Boundary terms in a cluster bound for the pair-hopping model on a chain with hexagons and five sites per cell at n = 1

Spin-½ electrons move on an infinite one-dimensional lattice with sites A, B, C, D and E in each cell. Each cell's bonds, with the far end's cell offset in brackets, are of four types:
  α: A–D, C–D
  β: A–E, B–C
  γ: B–E(1), E–B(1)
  δ: D–D(1)
Coordination numbers are 2 for A and C, 3 for B and E, and 4 for D.

  H = Σ_bonds [−t T_ij − W P_ij] + Σ_sites (U/2) q_i²,

with T_ij = Σ_σ (c†_iσ c_jσ + h.c.), q_i = n_i − 1 and P_ij = c†_i↑ c†_i↓ c_j↓ c_j↑ + h.c. Here t = 1, W = −1 and U = 2. There is n = 1 electron per site, and e is the ground-state energy per site.

Take the clusters I = A0 D0 E0 B1 and II = A0 C0 D0 D1, with sites numbered 1 to 4 in that order. Sites are named by position, so B1 is site B of cell 1. Which equalities between the means of equivalent operators raise their lower bound on e most, starting from equal weights?

Bounds are rounded outwards (lower ones down, upper ones up). Gaps and percentages come from the printed numbers.

Averaging a ground state over the lattice's symmetries keeps its energy and gives equivalent terms equal means. The equivalent sites are A ~ C and B ~ E. So if a cluster operator h has the same total coefficient, for each type of term, as one cell of H, then 5e = ⟨h⟩, which is at least the lowest level λ of h over all sectors of particle number and Sᶻ. Particle–hole symmetry makes a chemical potential unnecessary. A cluster's means refer to the lowest state of h, or to a mixture if there are several. Cluster I has the bonds α 12, β 13, γ 34. Cluster II has the bonds α 13 23, δ 34. Equal weights on all their symmetric copies give
  h on I = −T_12 − 2(T_13 + T_34) + (q_1² + q_3² + q_4²) + 0.5 q_2² + P_12 + 2(P_13 + P_34),
  h on II = −0.5(T_13 + T_23) − T_34 + 0.5(q_1² + q_2²) + 0.25(q_3² + q_4²) + 0.5(P_13 + P_23) + P_34,
and, adding the two λ, e ≥ −1.3007. The largest sector has 36 states. Some of the means that should agree are (uncertified)
  q_1² in I 0.339, q_1² in II 0.108;
  q_3² in I 0.355, q_4² in I 0.312;
  q_2² in I 0.293, q_3² in II 0.369, q_4² in II 0.327;
  T_12 in I 1.464, T_13 in II 0.730;
  P_12 in I 0.176, P_13 in II 0.061.

Upper bounds come from trial states. Uncorrelated sites, filled at random so as to minimize just the on-site terms, have energy 0. A Hartree–Fock state in a doubled cell (local spins up to 0.28, hardly any net spin) gives e ≤ −0.8030. Matrix-product states of bond dimension 16, 40 and 100 give e ≤ −0.8323, −0.8756 and −0.9045. A gap is the distance from a lower bound to −0.9045, relative to the energy 0.9045 gained over the uncorrelated sites.

If operators F and G are equivalent in the lattice, a multiple of F − G may be added to h, and the best one forces ⟨F⟩ = ⟨G⟩. Below, operators are averaged over the permutations generated by (1 2) in II. We write S_i for the spin at i and Y_ij = Σ_σ (c†_iσ c_jσ + h.c.)(n_i,−σ − n_j,−σ)². For the five types of operator whose means disagree most, among simple ones on up to three orbitals, imposing just the most violated relation gives
  T_12 in I − T_13 in II, with mean 0.734: e ≥ −1.2553;
  Y_12 in I − Y_13 in II, with mean 0.726: e ≥ −1.2562;
  S_1·S_3 in II − S_1·S_2 in I, with mean 0.267: e ≥ −1.2625;
  q_1² in I − q_1² in II, with mean 0.231: e ≥ −1.2714;
  q_1² q_2² in I − q_1² q_3² in II, with mean 0.128: e ≥ −1.2794.
Each step below makes such trials and keeps the best, reoptimizing all coefficients. An arrow is a translation, and ~ another symmetry.
step | F | G | their sites | ⟨F⟩, ⟨G⟩ before | both after | lower bound | its rise as a share of the starting gap
1 | T_12 in I | T_13 in II | A0 D0 → A0 D0 | 1.464, 0.730 | 1.026 | −1.2553 | 11%
2 | q_3² in II | q_2² in I | D0 → D0 | 0.402, 0.141 | 0.362 | −1.2322 | 5.8%
3 | q_1² in I | q_1² in II | A0 → A0 | 0.356, 0.187 | 0.254 | −1.2180 | 3.6%
4 | S_1·S_3 in II | S_1·S_2 in I | A0 D0 → A0 D0 | −0.157, −0.314 | −0.190 | −1.2005 | 4.4%
5 | q_3² in II | q_4² in II | D0 → D1 | 0.362, 0.283 | 0.354 | −1.1985 | 0.5%
6 | q_3² in I | q_4² in I | E0 ~ B1 | 0.360, 0.313 | 0.350 | −1.1966 | 0.5%
7 | q_1 q_3 in II | q_1 q_2 in I | A0 D0 → A0 D0 | −0.110, −0.116 | −0.112 | −1.1965 | 0.03%

Steps 4 and 7 bring in operators that h did not contain. Rounded to three decimals, the final certificate adds to h
  0.387(T_12 in I − T_13 in II) + 0.383(q_3² in II − q_2² in I) + 0.834(q_1² in I − q_1² in II) + 0.904(S_1·S_3 in II − S_1·S_2 in I) + 0.21(q_3² in II − q_4² in II) + 0.396(q_3² in I − q_4² in I) + 0.126(q_1 q_3 in II − q_1 q_2 in I).
With 0, 1, 2, … electrons the lowest levels are about 3.82, −0.36, −3.18, −3.746, −3.746, −3.746, −3.18, −0.36, 3.82 on I; 1.17, −0.82, −2.18, −2.236, −2.236, −2.236, −2.18, −0.82, 1.17 on II. The proved minima give e ≥ [−3.7461 − 2.2365]/5 ≥ −1.1966. Keeping more decimals of the minima gives −1.1965.

Optimizing the weights of H's terms imposes 6 relations and gives −1.2057. Whole families add to that:
family | more relations | lower bound | share of that gap closed
+ S_i·S_j | 1 | −1.1966 | 3.0%
+ Y_ij | 1 | −1.2019 | 1.3%
+ q_i q_j | 1 | −1.2050 | 0.2%
+ q_i² q_j² | 1 | −1.2052 | 0.2%
+ the families on up to two orbitals together | 4 | −1.1965 | 3.1%
The single families' largest mismatches at the optimized weights are S_1·S_3 in II −0.167 against S_1·S_2 in I −0.295; Y_12 in I 0.761 against Y_13 in II 0.664; q_1 q_2 in I −0.089 against q_1 q_3 in II −0.107; q_1² q_2² in I 0.130 against q_1² q_3² in II 0.120.
The last row took 0.1 s from a warm start, and the seven chosen relations reach 100% of its gain over their starting point.

The gap 0.2920 of the best bound splits among the terms of H by the difference of their uncertified means:
term | coefficient per site | mean in the bound | in the best trial state | part of the gap
q_i² on A and C | 0.4 | 0.2912 | 0.3166 | 0.010
T_ij on α bonds | −0.4 | 1.0602 | 0.9940 | 0.026
P_ij on α bonds | 0.4 | 0.0866 | 0.0743 | −0.005
T_ij on γ bonds | −0.4 | 1.3392 | 0.7627 | 0.231
P_ij on γ bonds | 0.4 | 0.1506 | 0.0415 | −0.044
T_ij on δ bonds | −0.2 | 1.1321 | 0.6845 | 0.090
P_ij on δ bonds | 0.2 | 0.1013 | 0.0315 | −0.014
Four smaller terms, not listed, make up −0.002.

Result: −1.1965 ≤ e ≤ −0.9045, a gap of 32%. The lower bound comes from step 7, as worked above. The best mean-field energy found, −0.8030, is too high by 0.1015 to 0.3935.